The three lowest ¹D levels of Be²⁺, with all forces screened at κ = 0.04

Two electrons move in continuous space around a fixed nucleus of charge 4. In atomic units,
H = p₁²/2 + p₂²/2 − 4exp(−0.04r₁)/r₁ − 4exp(−0.04r₂)/r₂ + exp(−0.04r₁₂)/r₁₂.
The ¹D sector has L = 2, even parity and symmetry in the positions of 1 and 2. Its continuum starts at E∞, the screened 1s energy of Be³⁺. Enclose its lowest levels E₁ ≤ E₂ ≤ E₃, relative to the binding energies Bₖ = E∞ − Eₖ, taking the bound on E₄ from a homotopy.

Bounds and the final ranges are rounded outwards (lower ends down, upper ends up), but Ritz values along the path to the nearest. Gaps, shortfalls and margins come from the printed numbers, unless stated otherwise.

The start. Dropping exp(−0.04r₁₂)/r₁₂ leaves H(0), two electrons in −4exp(−0.04r)/r. Counting nodes in interval arithmetic gives −7.84119211 ≤ E∞ ≤ −7.84119210. Every other orbital lies above −1.9, and twice that exceeds E∞, so below E∞ one electron stays in 1s. Screening raises a level by between 0 and 0.16:
orbital | Coulomb | screened ≥ | Coulomb + 0.16
3d | −0.8888889 | −0.7369850 | −0.7288889
4d | −0.5000000 | −0.3556459 | −0.3400000
5d | −0.3200000 | −0.1847081 | −0.1600000
6d | −0.2222222 | −0.0971503 | −0.0622222
7d | −0.1632653 | −0.0492778 | −0.0032653
8d | −0.1250000 | −0.0226806 | 0.0350000
9d | −0.0987654 | −0.0084476 | 0.0612346
Adding E∞, the lowest ¹D levels of H(0) are at least −8.57818 (1s3d), −8.19684 (1s4d), −8.02591 (1s5d), −7.93835 (1s6d), −7.89047 (1s7d), −7.86388 (1s8d) and −7.84964 (1s9d).

The homotopy. H(t) = H(0) + t exp(−0.04r₁₂)/r₁₂ increases with t, so a lower bound on a level holds for all later t. Each step picks a t at which level j is still under the known bound ρ on level j + 1, and bounds level j by Temple's inequality, Eⱼ ≥ ⟨H⟩ − σ²/(ρ − ⟨H⟩), for a function of 147 terms with variance σ². It starts from H(0)'s level 7, and rounds each bound down:
t | known | ⟨H(t)⟩ | σ² | new
0.62 | E₇ ≥ −7.84964 | −7.850930 | 1.25e-6 | E₆ ≥ −7.8519
1 | E₆ ≥ −7.8519 | −7.856725 | 2.78e-6 | E₅ ≥ −7.85731
1 | E₅ ≥ −7.85731 | −7.878426 | 3.19e-5 | E₄ ≥ −7.87994
So the index falls from 7 to 4, and that level's Ritz value at t = 1 is −7.87973.

The lowest Ritz values along the path, in the homotopy's space of 147 terms:
t | E₁ | E₂ | E₃ | E₄ | E₅
0 | −8.57818 | −8.19684 | −8.02589 | −7.93834 | −7.89047
0.25 | −8.48045 | −8.14619 | −7.99697 | −7.92112 | −7.88020
0.5 | −8.38980 | −8.09950 | −7.97055 | −7.90562 | −7.87116
0.75 | −8.30613 | −8.05672 | −7.94663 | −7.89183 | −7.86335
1 | −8.22939 | −8.01784 | −7.92518 | −7.87973 | −7.85673

Temple and Lehmann. Take the bound on E₄ as ρ = −7.87994. No level lies between E₃ and ρ, so (H − E₃)(H + 7.87994) ≥ 0. Any ψ with ⟨H⟩ < −7.87994 and variance σ² then gives E₃ ≥ ⟨H⟩ − σ²/(−7.87994 − ⟨H⟩). Temple's bound uses the third Rayleigh–Ritz function, and Lehmann's the function that maximizes the right-hand side, among
ψ = [w₂²P(Ω) + w₁w₂P(Ω − 2) + w₁²P(Ω − 4)] exp(−4r₁ − 0.46r₂) + [w₂²P(Ω − 2) + w₁w₂P(Ω − 3)] exp(−4r₁ − 4r₂) + (1 ↔ 2),
where wⱼ = xⱼ + iyⱼ, and each P(n) is any polynomial of degree n in r₁, r₂, r₁₂ (absent for n < 0). The table gives the Ritz upper bound, that function's variance, the two lower bounds, and the gap from Lehmann to Ritz.
Ω | terms | Ritz | σ² | Temple | Lehmann | gap/B₃ | seconds
1 | 4 | −0.050 | 21.5 | – | – | – | 0.09
2 | 12 | −7.914 | 0.00150 | −7.959 | −7.933 | 0.23 | 0.4
3 | 29 | −7.9221 | 0.00232 | −7.978 | −7.9277 | 0.067 | 0.8
4 | 59 | −7.92471 | 0.00105 | −7.949 | −7.92567 | 0.011 | 2
5 | 107 | −7.92513 | 1.85e-4 | −7.9293 | −7.92555 | 0.0050 | 3
6 | 177 | −7.925177 | 2.16e-5 | −7.92566 | −7.925272 | 0.0011 | 7
Up to Ω = 1 the Ritz value exceeds −7.87994, so no lower bound is given. Interval arithmetic certifies −7.925272 ≤ E₃ ≤ −7.925177, and the upper bound gives the scale B₃ ≈ 0.08398.

A certificate of 10 terms:
ψ = (1 − 0.694r₂ − 0.00164r₁₂ + 0.134r₂² + 0.000477r₂r₁₂ − 0.00732r₂³ − 0.0000151r₂r₁₂²) w₂² exp(−4r₁ − 0.46r₂) + (−2.28r₂ − 0.199r₁ + 0.799r₁₂) w₂² exp(−4r₁ − 4r₂) + (1 ↔ 2)
has ⟨H⟩ ≈ −7.89753 and σ² ≈ 5.343e-4. Subtracting 5.343e-4/0.01759 gives E₃ ≥ −7.9280, which is 0.034 B₃ short of the upper bound. Refitting without each term in turn, with unrounded coefficients, multiplies the shortfall by 1.2, 1.3, 1.0, 1.7, 1.0, 2.3, 1.0, 1.1, 1.0, 1.0.

What mattered for E₃. With the space at Ω = 5 restricted in one way at a time, the unrounded bounds lie this far from the unrounded Ritz value at Ω = 6, in units of B₃:
restriction | terms | Ritz above | Lehmann below
full space | 107 | 4.9e-4 | 0.0044
without exp(−4r₁ − 4r₂) | 80 | 0.0015 | 0.0066
no r₁₂ in P | 48 | 9.5e-4 | 0.0061
even powers of r₁₂ in P | 68 | 5.8e-4 | 0.0057
P linear in r₁₂ | 78 | 5.0e-4 | 0.0050
P quadratic in r₁₂ | 95 | 4.9e-4 | 0.0044
only the factor w₂² | 76 | 5.6e-4 | 0.0051

Level 2. The lower bound on E₃, rounded down, now serves as ρ = −7.9253, with
ψ = [w₂²P(Ω) + w₁w₂P(Ω − 2) + w₁²P(Ω − 4)] exp(−4r₁ − 0.98r₂) + [w₂²P(Ω − 2) + w₁w₂P(Ω − 3)] exp(−4r₁ − 4r₂) + (1 ↔ 2).
Ω | terms | Ritz | σ² | Temple | Lehmann | gap/B₂ | seconds
1 | 4 | −7.956 | 0.0380 | −9.2 | −8.24 | 1.6 | 0.08
2 | 12 | −8.010 | 0.00787 | −8.103 | −8.049 | 0.22 | 0.4
3 | 29 | −8.0171 | 0.00179 | −8.037 | −8.0224 | 0.030 | 0.8
4 | 59 | −8.01778 | 2.07e-4 | −8.0201 | −8.01827 | 0.0028 | 2
5 | 107 | −8.017840 | 1.87e-5 | −8.01805 | −8.017878 | 2.2e-4 | 3
6 | 177 | −8.0178442 | 1.22e-6 | −8.017858 | −8.0178467 | 1.4e-5 | 8
So −8.0178467 ≤ E₂ ≤ −8.0178442, and the upper bound gives the scale B₂ ≈ 0.1767.

A certificate of 9 terms:
ψ = (1 + 0.003r₁₂ − 0.066r₁r₂ + 0.067r₁r₁₂ − 0.016r₂³ + 0.0078r₁r₂² − 0.0078r₁r₁₂²) w₂² exp(−4r₁ − 0.98r₂) + (−0.37r₁ + 0.88r₁₂) w₂² exp(−4r₁ − 4r₂) + (1 ↔ 2)
has ⟨H⟩ ≈ −8.0161 and σ² ≈ 0.00111. Subtracting 0.00111/0.0908 gives E₂ ≥ −8.029, which is 0.063 B₂ short of the upper bound. Refitted without each term in turn, the shortfall grows by factors of 16, 1.0, 1.5, 1.5, 24, 1.5, 1.5, 1.1, 1.6.

Where the slack in E₂ is. By quadrature, each range of the larger distance holds these shares of the Ritz function's probability and variance:
max(r₁, r₂) | probability at Ω = 5 | σ² at Ω = 2 | σ² at Ω = 5
below 0.1 | < 0.1% | < 0.1% | 0.4%
0.1 to 0.9 | 0.1% | 52.2% | 68.3%
0.9 to 7 | 43.1% | 40.6% | 26.0%
7 to 20 | 56.8% | 7.2% | 5.2%
above 20 | < 0.1% | < 0.1% | 0.1%

Level 1. The lower bound on E₂, rounded down, now serves as ρ = −8.018, with
ψ = [w₂²P(Ω) + w₁w₂P(Ω − 2) + w₁²P(Ω − 4)] exp(−4r₁ − 1.7r₂) + [w₂²P(Ω − 2) + w₁w₂P(Ω − 3)] exp(−4r₁ − 4r₂) + (1 ↔ 2).
Ω | terms | Ritz | σ² | Temple | Lehmann | gap/B₁ | seconds
0 | 1 | −7.97 | 0.326 | – | – | – | 0.05
1 | 4 | −8.18 | 0.0667 | −8.60 | −8.40 | 0.57 | 0.08
2 | 12 | −8.221 | 0.0220 | −8.33 | −8.242 | 0.054 | 0.3
3 | 29 | −8.2284 | 0.00436 | −8.250 | −8.2305 | 0.0054 | 0.7
4 | 59 | −8.22929 | 5.95e-4 | −8.2322 | −8.22948 | 4.9e-4 | 2
5 | 107 | −8.229384 | 5.97e-5 | −8.22967 | −8.229399 | 3.9e-5 | 4
6 | 177 | −8.2293909 | 4.99e-6 | −8.229415 | −8.2293921 | 3.1e-6 | 8
Up to Ω = 0 the Ritz value exceeds −8.018, so no lower bound is given. At Ω = 2, by the unrounded values, Lehmann gives up about 0.0063 in ⟨H⟩ to cut σ² from 0.0220 to 0.00518. So −8.2293921 ≤ E₁ ≤ −8.2293909, and the upper bound gives the scale B₁ ≈ 0.3882.

A certificate of 8 terms:
ψ = (r₂ − 0.28r₂² − 0.072r₁r₂ + 0.0095r₂r₁₂ + 0.071r₁r₁₂ + 0.12r₂³) w₂² exp(−4r₁ − 1.7r₂) + (0.41 + 0.32r₁₂) w₂² exp(−4r₁ − 4r₂) + (1 ↔ 2)
has ⟨H⟩ ≈ −8.22602 and σ² ≈ 0.00182. Subtracting 0.00182/0.20802 gives E₁ ≥ −8.2348, which is 0.014 B₁ short of the upper bound. Refitted without each term in turn, the shortfall grows by factors of 24, 3.5, 1.8, 1.2, 1.8, 8.9, 2.8, 1.6.

Uncertified moments of three trial functions for E₁, where a cusp is the mean logarithmic slope of ψ at contact:
function | Ritz, Ω = 2 | Lehmann, Ω = 2 | Ritz, Ω = 6
⟨r₁⟩ = ⟨r₂⟩ | 1.805 | 1.691 | 1.952
⟨r₁₂⟩ | 3.260 | 3.034 | 3.552
⟨1/r₁₂⟩ | 0.3507 | 0.3768 | 0.3304
cusp in r₁ (Kato's value: −4) | −3.997 | −3.999 | −4.000

What the starting level buys:
start at t = 0 | steps in t | E₄ ≥ | margin over E₃'s upper bound, in B₃
E₄ ≥ −7.93835 | none | −7.93835 | too low
E₅ ≥ −7.89047 | 0.735 | −7.89511 | 0.36
E₆ ≥ −7.86388 | 0.67, 1 | −7.88017 | 0.54
E₇ ≥ −7.84964 | 0.62, 1, 1 | −7.87994 | 0.54

What follows. One unit of energy is about 27.211 eV, and the approximate values come from the lower ends. The last 2 columns show how far each lower bound falls short of the best upper one, divided by that level's scale.
k | Bₖ | ≈ Bₖ in eV | H(0) | Lehmann
1 | 0.3881987 to 0.3882000 | 10.6 | 0.90 | 3.1e-6
2 | 0.1766520 to 0.1766546 | 4.81 | 1.0 | 1.4e-5
3 | 0.083984 to 0.084080 | 2.29 | 1.2 | 0.0011
The fourth ¹D level is bound by at most 0.039.